Sobolev-type inequalities for a three-term power-law potential in three dimensions

(a) A particle in three dimensions has H = −∇² + V with V = r³ + r² − 4/r (ħ²/2m = 1). E₀ is its lowest energy. Bound E₀ from below by integrals over the classically allowed region.
(b) E₀ is its lowest energy with angular momentum ℓ = 1. The rest is as in (a).

Bounds are rounded outwards (lower ones down, upper ones up), and integrals are rounded up. Gaps and percentages come from the rounded numbers as printed.

(a) The ground state has no node, so work among radial states. Here ∇²ψ = ψ″ + 2ψ′/r, with weight r².

On the line, a well −v binds with energy at most κ², where κ^(2p − 1) = Cₚ∫vᵖ, C₁ = 1/2, C₂ = 3/16 and C₃ = 5/36 (Keller's sharp form of Sobolev's inequality). In the variable ln r, H ≥ μ says that the well r²(μ − V) binds with κ ≤ 1/2. V increases, so for μ = V(R) it is enough that Cₚ∫r^(2p − 1)(μ − V)ᵖ dr over (0, R) is at most (1/2)^(2p − 1).

With r = Rs, μ − V = a(1 − s³) + b(1 − s²) + k(1/s − 1), where a = R³, b = R² and k = 4/R. Let Iₚ = ∫r^(2p − 1)(μ − V)ᵖ over (0, R).

I₁ = R²(3a/10 + b/4 + k/2) = 3R⁵/10 + R⁴/4 + 2R. At R = 0.48, with each term rounded up, that is at most 0.0077 + 0.0133 + 0.96 = 0.981, within the allowed 1, so E₀ ≥ 0.48³ + 0.48² − 4/0.48 > −7.993.

I₂ = R⁴(9a²/140 + 13ab/126 + 5ak/42 + b²/24 + bk/10 + k²/12) = 9R¹⁰/140 + 13R⁹/126 + R⁸/24 + 10R⁶/21 + 2R⁵/5 + 4R²/3. At R = 0.65, with each term rounded up, that is at most 0.0009 + 0.0022 + 0.0014 + 0.036 + 0.0465 + 0.5634 = 0.6504, within the allowed 2/3, so E₀ ≥ 0.65³ + 0.65² − 4/0.65 > −5.457.

I₃ = R⁶(a³/60 + 73a²b/1848 + 13a²k/330 + 269ab²/8580 + 74abk/1155 + 4ak²/105 + b³/120 + 11b²k/420 + 9bk²/280 + k³/60) = R¹⁵/60 + 73R¹⁴/1848 + 269R¹³/8580 + R¹²/120 + 26R¹¹/165 + 296R¹⁰/1155 + 11R⁹/105 + 64R⁷/105 + 18R⁶/35 + 16R³/15. At R = 0.55, with each term rounded up, that is at most 0.0001 + 0.0001 + 0.0001 + 0.0001 + 0.0003 + 0.0007 + 0.0005 + 0.0093 + 0.0143 + 0.1775 = 0.203, within the allowed 9/40, so E₀ ≥ 0.55³ + 0.55² − 4/0.55 > −6.804.

Upper bound. The mean energy of any trial state is at least E₀. The state ψ = e^(−ar) has ⟨rⁿ⁺¹⟩/⟨rⁿ⟩ = (n + 3)/(2a), and kinetic energy a². So ⟨H⟩ = a² + 15/(2a³) + 3/a² − 4a, which has a minimum near a = 2.49, and a = 5/2 gives E₀ ≤ 25/4 + 12/25 + 12/25 − 10 = −279/100 = −2.79.

A more flexible state does better. Take ψ = (1 + 5r/2)φ with φ = e^(−7r/2), so that ψ′/φ = −35r/4 − 1. Averaging over the normalized φ², ⟨rⁿ⁺¹⟩/⟨rⁿ⟩ = (n + 3)/7, so ⟨1/r⟩ = 7/2, ⟨r⟩ = 3/7, ⟨r²⟩ = 12/49, ⟨r³⟩ = 60/343, ⟨r⁴⟩ = 360/2401 and ⟨r⁵⟩ = 360/2401. Then
  norm = ⟨25r²/4 + 5r + 1⟩ = 75/49 + 15/7 + 1 = 229/49
  kinetic = ⟨1225r²/16 + 35r/2 + 1⟩ = 75/4 + 15/2 + 1 = 109/4
  potential = ⟨25r⁵/4 + 45r⁴/4 + 6r³ + r² − 25r − 20 − 4/r⟩ = 2250/2401 + 4050/2401 + 360/343 + 12/49 − 75/7 − 20 − 14 = −1999/49
and E₀ ≤ (109/4 − 1999/49)/(229/49) = −2655/916 < −2.898.

So −5.457 ≤ E₀ ≤ −2.898, a gap of 44% of the kinetic energy (5.81). Numerically (uncertified) E₀ ≈ −2.9325. On the same scale the lower bounds −7.993, −5.457 and −6.804 miss it by 87%, 43% and 67%, and the upper bounds −2.790 and −2.898 by 2.5% and 0.59%.

(b) Writing ψ = rYf(r), with Y a spherical harmonic, makes f a radial function in 5 dimensions, with ∇²f = f″ + 4f′/r and weight r⁴.

In the variable ln r, H ≥ μ says that the well r²(μ − V) binds with κ ≤ 3/2. V increases, so for μ = V(R) it is enough that Cₚ∫r^(2p − 1)(μ − V)ᵖ dr over (0, R) is at most (3/2)^(2p − 1).

With r = Rs, μ − V = a(1 − s³) + b(1 − s²) + k(1/s − 1), where a = R³, b = R² and k = 4/R.

I₁ = R²(3a/10 + b/4 + k/2) = 3R⁵/10 + R⁴/4 + 2R. At R = 1.05, with each term rounded up, that is at most 0.383 + 0.304 + 2.1 = 2.787, within the allowed 3, so E₀ ≥ 1.05³ + 1.05² − 4/1.05 > −1.55.

I₂ = R⁴(9a²/140 + 13ab/126 + 5ak/42 + b²/24 + bk/10 + k²/12) = 9R¹⁰/140 + 13R⁹/126 + R⁸/24 + 10R⁶/21 + 2R⁵/5 + 4R²/3. At R = 1.47, with each term rounded up, that is at most 3.03 + 3.31 + 0.91 + 4.81 + 2.75 + 2.89 = 17.7, within the allowed 18, so E₀ ≥ 1.47³ + 1.47² − 4/1.47 > 2.61.

I₃ = R⁶(a³/60 + 73a²b/1848 + 13a²k/330 + 269ab²/8580 + 74abk/1155 + 4ak²/105 + b³/120 + 11b²k/420 + 9bk²/280 + k³/60) = R¹⁵/60 + 73R¹⁴/1848 + 269R¹³/8580 + R¹²/120 + 26R¹¹/165 + 296R¹⁰/1155 + 11R⁹/105 + 64R⁷/105 + 18R⁶/35 + 16R³/15. At R = 1.44, with each term rounded up, that is at most 3.96 + 6.52 + 3.59 + 0.67 + 8.7 + 9.83 + 2.79 + 7.83 + 4.59 + 3.19 = 51.67, within the allowed 2187/40, so E₀ ≥ 1.44³ + 1.44² − 4/1.44 > 2.28.

Upper bound. The state f = e^(−a²r²/2) has ⟨rⁿ⁺²⟩/⟨rⁿ⟩ = (n + 5)/(2a²) and ⟨r⟩ = 8/(3√π·a), and kinetic energy 5a²/2. So ⟨H⟩ = 5a²/2 + 8/(√π·a³) + 5/(2a²) − 16a/(3√π), which has a minimum near a = 1.48, and a = 3/2 gives E₀ ≤ 45/8 + 64/(27√π) + 10/9 − 8/√π < 3.56.

So 2.61 ≤ E₀ ≤ 3.56, a gap of 17% of the kinetic energy (5.54). Numerically (uncertified) E₀ ≈ 3.513. On the same scale the lower bounds −1.55, 2.61 and 2.28 miss it by 91%, 16% and 22%, and the upper by 0.85%.